Certified correlations of the spin-½ XXZ comb

Each cell n ∈ ℤ has spins aₙ and bₙ of length ½ (ħ = 1), and

H = Σₙ [−(aˣₙaˣₙ₊₁ + aʸₙaʸₙ₊₁) − 0.25 aᶻₙaᶻₙ₊₁ + aˣₙbˣₙ + aʸₙbʸₙ + 0.25 aᶻₙbᶻₙ].

Bound the mean of O = aˣₙaˣₙ₊₁ + aʸₙaʸₙ₊₁, averaged over n, in every ground state, and then other correlations.

Bounds are rounded outwards (lower ones down, upper ones up). Widths come from the printed bounds.

The spectrum of O runs from −0.5 to 0.5. A matrix-product state of bond dimension χ = 48 has energy at most U = −0.6522 per cell. A ground state of H is a trial state for H + tΣₙO, so if that operator's energy is at least L(t), then t⟨O⟩ ≥ L(t) − U.

For t = 0.5, that operator is the sum of the translates of

K = −0.5 (aˣ₁aˣ₂ + aʸ₁aʸ₂) − 0.25 aᶻ₁aᶻ₂ + aˣ₁bˣ₁ + aʸ₁bʸ₁ + 0.25 aᶻ₁bᶻ₁.

The sectors of K begin at −0.606 for total Sᶻ = ±½ and 0 for ±3/2. The lowest is a root of 128λ³ − 42λ + 3. So ⟨O⟩ ≥ (−0.606 + 0.6522)/0.5 ≥ 0.092.

For t = −0.5, take

K = −0.9 (aˣ₁aˣ₂ + aʸ₁aʸ₂) − 0.6 (aˣ₂aˣ₃ + aʸ₂aʸ₃) − 0.2 aᶻ₁aᶻ₂ − 0.05 aᶻ₂aᶻ₃ + 0.4 (aˣ₁bˣ₁ + aʸ₁bʸ₁) + 0.6 (aˣ₂bˣ₂ + aʸ₂bʸ₂) − 0.1 aᶻ₁bᶻ₁ + 0.35 aᶻ₂bᶻ₂.

The sectors of K begin at −0.8034 for total Sᶻ = ±½, −0.648 for ±3/2 and 0 for ±5/2. So ⟨O⟩ ≤ (−0.804 + 0.6522)/(−0.5) ≤ 0.304.

Averaged over translations, any state's density matrix on the consecutive sites a₁, b₁, a₂, b₂, a₃, b₃, a₄, b₄ (written a₁…b₄) has equal marginals on its first and last six spins. Minimizing the energy over all such matrices, at round values of t picked with hindsight from the optimization below, gives:

t | L(t) | ⟨O⟩
−1 | −0.913 | ≤ 0.261
−0.5 | −0.776 | ≤ 0.248
−0.2 | −0.7032 | ≤ 0.255
0.1 | −0.6424 | ≥ 0.098
0.2 | −0.6256 | ≥ 0.133
0.5 | −0.588 | ≥ 0.128

With t optimized for each side, and shown rounded, the interval closes as follows. Each row rests on separate certificates, which are not printed. Widths are fractions of the operator's spectral range.

best cluster tried of each length, by L(0) | L(0) | best t (lower, upper) | ⟨O⟩ | width | time
a₁b₁a₂ | −0.719 | 0.674, −1.1558 | 0.102 to 0.433 | 33% | 0.04 s
a₁…b₂ | −0.719 | 0.674, −1.156 | 0.102 to 0.433 | 33% | 0.05 s
a₁…a₃ | −0.673 | 0.43, −0.70 | 0.124 to 0.286 | 16% | 0.1 s
a₁…b₃ | −0.673 | 0.43, −0.71 | 0.124 to 0.286 | 16% | 0.2 s
a₁…a₄ | −0.6610 | 0.296, −0.38 | 0.138 to 0.246 | 11% | 0.3 s
a₁…b₄ | −0.6610 | 0.296, −0.38 | 0.138 to 0.246 | 11% | 0.8 s

Without any U, a₁…b₄ allows −0.354 to 0.354; with U = −0.49999 (χ = 1), −0.056 to 0.340; with U = −0.628 (χ = 2), 0.081 to 0.285.

The same method bounds other means. The last two columns, from the density matrix that gives L(0) and from the trial state, are uncertified.

operator | spectral range | proved on a₁…b₄ | width | at L(0) | trial state
aˣₙaˣₙ₊₁ + aʸₙaʸₙ₊₁ | 1 | 0.138 to 0.246 | 11% | 0.195 | 0.172
aᶻₙaᶻₙ₊₁ | 0.5 | −0.053 to 0.010 | 13% | −0.023 | −0.019
aˣₙbˣₙ + aʸₙbʸₙ | 1 | −0.463 to −0.382 | 8.1% | −0.427 | −0.438
aᶻₙbᶻₙ | 0.5 | −0.213 to −0.134 | 16% | −0.178 | −0.188
bᶻₙaᶻₙ₊₁ | 0.5 | −0.041 to 0.022 | 13% | −0.010 | −0.008
bˣₙaˣₙ₊₁ + bʸₙaʸₙ₊₁ | 1 | −0.240 to −0.136 | 10% | −0.190 | −0.168
bᶻₙbᶻₙ₊₁ | 0.5 | −0.059 to 0.014 | 15% | −0.021 | −0.017
bˣₙbˣₙ₊₁ + bʸₙbʸₙ₊₁ | 1 | 0.137 to 0.246 | 11% | 0.194 | 0.171
bᶻₙaᶻₙ₊₂ | 0.5 | −0.042 to 0.036 | 16% | −0.003 | −0.001

These averages over n have consequences. The spins aₙ and bₙ are entangled for at least some n, as −0.382 < −0.25, the limit for separable states. The signs of ⟨aᶻₙaᶻₙ₊₁⟩, ⟨bᶻₙaᶻₙ₊₁⟩, ⟨bᶻₙbᶻₙ₊₁⟩ and ⟨bᶻₙaᶻₙ₊₂⟩ stay open.